Weighted cluster bounds for the Hubbard model on a two-dimensional net with triangles, 8-rings and four sites per cell at n = 1

Spin-½ electrons move on an infinite two-dimensional lattice with sites A, B, C and D in each cell. Each cell's bonds, with the far end's cell offset in brackets, are of five types:
  α: A–C, A–C(1,1)
  β: A–D, A–D(1,1)
  γ: B–C
  δ: C–D
  ζ: B–A(1,0)
Coordination numbers are 5 for A, 2 for B, 4 for C, and 3 for D.

  H = −Σ_bonds t T_ij + Σ_sites U d_i,

with T_ij = Σ_σ (c†_iσ c_jσ + h.c.), n_i = n_i↑ + n_i↓ and d_i = n_i↑ n_i↓. Here t = 1 and U = 8. There is n = 1 electron per site, and e is the ground-state energy per site. How well do clusters of 2 to 7 sites, and stars, bound e from below?

Bounds are rounded outwards (lower ones down, upper ones up), and levels are rounded down unless marked “about”. Unless stated otherwise, gaps and percentages come from the printed numbers.

Single bonds. Sharing each site's terms equally among its bonds writes H − μ Σ n_i, with μ = 4, as a sum of two-site operators h.
  α, 2 per cell (1 = A, 2 = C): h = −T_12 + 1.6 d_1 + 2 d_2 − 0.8 n_1 − n_2. With N = 0 to 4 electrons the lowest levels are 0, −0.9 − 0.1√101 ≥ −1.9050, −0.9 − 0.1√481 ≥ −3.0932, −0.9 − 0.1√101 ≥ −1.9050 and 0.
  β, 2 per cell (1 = A, 2 = D): h = −T_12 + 1.6 d_1 + (8/3) d_2 − 0.8 n_1 − (4/3) n_2. The levels are 0, −16/15 − (1/15)√241 ≥ −2.1017, −10/3, −16/15 − (1/15)√241 ≥ −2.1017 and 0.
  γ, 1 per cell (1 = B, 2 = C): h = −T_12 + 4 d_1 + 2 d_2 − 2 n_1 − n_2. The levels are 0, −1.5 − 0.5√5 ≥ −2.6181, −4, −1.5 − 0.5√5 ≥ −2.6181 and 0.
  δ, 1 per cell (1 = C, 2 = D): h = −T_12 + 2 d_1 + (8/3) d_2 − n_1 − (4/3) n_2. The levels are 0, −7/6 − (1/6)√37 ≥ −2.1805, −7/6 − (1/6)√193 ≥ −3.4821, −7/6 − (1/6)√37 ≥ −2.1805 and 0.
  ζ, 1 per cell (1 = B, 2 = A): h = −T_12 + 4 d_1 + 1.6 d_2 − 2 n_1 − 0.8 n_2. The levels are 0, −1.4 − 0.2√34 ≥ −2.5662, −1.4 − 0.2√149 ≥ −3.8414, −1.4 − 0.2√34 ≥ −2.5662 and 0.
A cell has ⟨Σ n_i⟩ = 4, so e ≥ [2 × (−3.0932) + 2 × (−3.3334) − 4 − 3.4821 − 3.8414 + 4 × 4]/4 ≥ −2.0442.

Stars. Give each site its own terms, with μ = 4, and half of each of its bonds. Its neighbours then enter through a single orbital 2, with hopping ½√(Σt²).
  A: Σt² = 5 × 1², so h = −√1.25 T_12 + 8 d_1 − 4 n_1, with lowest level −5 at N = 2.
  B: Σt² = 2 × 1², so h = −√0.5 T_12 + 8 d_1 − 4 n_1, with lowest level −2 − √6 ≥ −4.4495 at N = 2.
  C: Σt² = 4 × 1², so h = −T_12 + 8 d_1 − 4 n_1, with lowest level −2 − 2√2 ≥ −4.8285 at N = 2.
  D: Σt² = 3 × 1², so h = −√0.75 T_12 + 8 d_1 − 4 n_1, with lowest level −2 − √7 ≥ −4.6458 at N = 2.
So e ≥ [−5.0000 − 4.4495 − 4.8285 − 4.6458 + 4 × 4]/4 ≥ −0.7310.

Upper bounds come from trial states. Uncorrelated sites, filled at random so as to minimize just the on-site terms, have energy 0. A Hartree–Fock state in a doubled cell (local spins up to 0.47, hardly any net spin) gives e ≤ −0.3609. Separate strips holding 13/14 of the bonds, in matrix-product states of bond dimension 120, give e ≤ −0.3839. A gap is the distance from a lower bound to −0.3839, relative to the energy 0.3839 gained over the uncorrelated sites.

Anderson's clusters. Averaging a ground state over the lattice's symmetries keeps its energy and gives equivalent terms equal means. So if a cluster operator h has the same total coefficient, for each type of term, as one cell of H − μ Σ n_i, then 4e − 4μ = ⟨h⟩, which is at least the lowest level λ of h over all sectors of particle number and Sᶻ. Each bound has its own best μ, and a cluster's means refer to a mixture of the lowest states of h with the right density. Several clusters (I, II, …) may share h, and then their λ add. In equal sharing, each of them counts once for every symmetric copy that it has per cell. The table gives the lower bound on e when each total is shared equally, and when the shares are optimized. Sites are named by position, so B10 is site B of cell (1,0).
row | sites | shape | bonds | largest sector | equal weights | optimized | gap | seconds
(a) | A00 C00 D00; B00 C00 A10 | triangle; path | 1α 1β 1δ; 1γ 1ζ | 9 | −1.0080 | −0.9665 | 152% | 0.2
(b) | A00 B00 C00 D00; B00 A10 C10 D10 | triangle, one dangling site; triangle, one dangling site | 1α 1β 1γ 1δ; 1α 1β 1δ 1ζ | 36 | −0.9059 | −0.8245 | 115% | 0.3
(c) | A00 B00 C00 D00; B00 C00 D00 A10 | triangle, one dangling site; path | 1α 1β 1γ 1δ; 1γ 1δ 1ζ | 36 | −1.1766 | −0.9219 | 140% | 0.3
(d) | B00 A10 B10 C10 D10 | triangle, two dangling sites | 1α 1β 1γ 1δ 1ζ | 100 | −0.8057 | −0.7976 | 108% | 0.1
(e) | A00 B00 C00 D00 A10 | triangle, two dangling sites | 1α 1β 1γ 1δ 1ζ | 100 | −0.9338 | −0.8745 | 128% | 0.2
(f) | A00 B01 A11 B11 C11 D11 | two triangles, two dangling sites | 2α 2β 1γ 1δ 1ζ | 400 | −0.6887 | −0.6294 | 64% | 0.5
(g) | A00 A11 B11 C11 D11 A21 | two triangles, two dangling sites | 2α 2β 1γ 1δ 1ζ | 400 | −0.6597 | −0.6563 | 71% | 0.4
(h) | B00 A10 B10 C10 D10 C21 D21 | two triangles, two dangling sites | 2α 2β 1γ 2δ 1ζ | 1225 | −0.6603 | −0.6115 | 59% | 2
(i) | A00 B01 C01 A11 B11 C11 D11 | two triangles, three dangling sites | 2α 2β 2γ 1δ 1ζ | 1225 | −0.6718 | −0.5666 | 48% | 2
With equal weights (c), (e), (h) and (i) each lose to some smaller cluster. Optimized, (f) with 6 sites beats every equal-weight row.

Number the sites as listed, from 1. Row (a) has bonds α 12, β 13, δ 23 in I and γ 12, ζ 13 in II. Its optimized weights, at μ = 3.91, round to
  h on I = −2 T_12 − 2 T_13 − T_23 + 8.25 d_1 + 5.78 d_2 + 8 d_3 − 4.15 n_1 − 2.79 n_2 − 3.91 n_3.
  h on II = −T_12 − T_13 − 0.25 d_3 + 8 d_1 + 2.22 d_2 + 0.24 n_3 − 3.91 n_1 − 1.12 n_2.
With 0, 1, 2, … electrons the lowest levels are about 0.00, −7.11, −12.45, −13.456, −10.51, −5.99, 0.33 on I; 0.00, −4.43, −6.048, −6.049, −5.85, −4.20, 0.39 on II. The proved minima give e ≥ [−13.4563 − 6.0495 + 3.91 × 4]/4 ≥ −0.9665.

Row (d) has bonds α 24, β 25, γ 34, δ 45, ζ 12. Its optimized weights, at μ = 4.47, round to
  h = −2 T_24 − 2 T_25 − T_34 − T_45 − T_12 + 8 d_2 + 1.82 d_1 + 6.18 d_3 + 8 d_4 + 8 d_5 − 4.47 n_2 − 1.56 n_1 − 2.91 n_3 − 4.47 n_4 − 4.47 n_5.
The levels are about 0.00, −7.97, −14.33, −17.52, −19.58, −21.070, −20.90, −18.31, −14.68, −9.85, −3.76. The proved minimum gives e ≥ [−21.0702 + 4.47 × 4]/4 ≥ −0.7976.

Row (f) has bonds α 15 35, β 16 36, γ 45, δ 56, ζ 23. Its optimized weights, at μ = 3.56, round to
  h = −0.68 T_15 − 1.32 T_35 − 0.59 T_16 − 1.41 T_36 − T_45 − T_56 − T_23 − 0.34 d_1 + 8.34 d_3 + 3.48 d_2 + 4.52 d_4 + 8 d_5 + 8 d_6 + 0.13 n_1 − 3.69 n_3 − 1.85 n_2 − 1.71 n_4 − 3.56 n_5 − 3.56 n_6.
The levels are about 0.00, −6.33, −11.35, −13.72, −15.54, −16.758, −16.757, −16.749, −15.24, −12.32, −8.41, −2.78, 3.52. The proved minimum gives e ≥ [−16.7580 + 3.56 × 4]/4 = −0.6295. A separate certificate, not shown, has less rounded coefficients, and its own minimum over all particle numbers gives −0.6294.

Row (i) has bonds α 16 46, β 17 47, γ 23 56, δ 67, ζ 24. In its certificate, at μ = 3.6, h is the sum over rows of the coefficient times the average of the operators.
operators | equal share | mean at equal shares (uncertified) | optimized coefficient, rounded
T_ij on α bonds, total −2:
  T_16 | 1/2 | 0.85 | −0.71
  T_46 | 1/2 | 0.67 | −1.29
T_ij on β bonds, total −2:
  T_17 | 1/2 | 0.79 | −0.72
  T_47 | 1/2 | 0.50 | −1.28
T_ij on γ bonds, total −1:
  T_23 | 1/2 | 0.48 | −0.46
  T_56 | 1/2 | 0.66 | −0.54
d_i on A, total 8:
  d_1 | 1/2 | 0.06 | 0.45
  d_4 | 1/2 | 0.10 | 7.55
d_i on B, total 8:
  d_2 | 1/2 | 0.07 | 6.83
  d_5 | 1/2 | 0.03 | 1.17
d_i on C, total 8:
  d_3 | 1/2 | 0.01 | −0.13
  d_6 | 1/2 | 0.11 | 8.13
n_i on A, total −3.6:
  n_1 | 1/2 | 0.96 | −0.2
  n_4 | 1/2 | 0.98 | −3.4
n_i on B, total −3.6:
  n_2 | 1/2 | 0.99 | −3.51
  n_5 | 1/2 | 1.02 | −0.09
n_i on C, total −3.6:
  n_3 | 1/2 | 1.00 | 0.06
  n_6 | 1/2 | 1.03 | −3.66
The terms that leave no choice add −T_67 − T_24 + 8 d_7 − 3.6 n_7.
The levels are about 0.00, −6.19, −11.21, −14.65, −16.25, −16.61, −16.669, −16.666, −16.667, −16.20, −14.96, −12.31, −8.23, −2.76, 3.20. The proved minimum gives e ≥ [−16.6693 + 3.6 × 4]/4 ≥ −0.5674. A separate certificate with less rounded coefficients gives −0.5666. Equal weights let ⟨T_17⟩ exceed ⟨T_47⟩ by 0.29, and the optimum brings both to about 0.72.

Reweighting (i) gains 0.1052, or 37% of its gap at equal weights. By the unrounded bounds of separate runs, reweighting only d_i gives 30% of that gain, only T_ij gives 7% and only n_i gives 2%. Reweighting all but d_i gives 9%, all but T_ij gives 82% and all but n_i gives 40%.

The gap 0.1827 of (i) splits among the terms of H by the difference of their uncertified means:
term | coefficient per site | mean in the bound | in the best trial state | part of the gap
T_ij on α bonds | −0.5 | 0.595 | 0.238 | 0.179
T_ij on β bonds | −0.5 | 0.724 | 0.270 | 0.227
T_ij on γ bonds | −0.25 | 0.773 | 0.266 | 0.127
T_ij on δ bonds | −0.25 | 0.129 | 0.832 | −0.176
T_ij on ζ bonds | −0.25 | 0.652 | 0.828 | −0.044
d_i on A | 2 | 0.060 | 0.064 | 0.008
d_i on B | 2 | 0.051 | 0.040 | −0.022
d_i on C | 2 | 0.071 | 0.039 | −0.064
d_i on D | 2 | 0.059 | 0.033 | −0.052

Result: −0.5666 ≤ e ≤ −0.3839, a gap of 48%. The lower bound comes from the separate certificate for row (i). The best mean-field energy found, −0.3609, is too high by 0.0230 to 0.2057.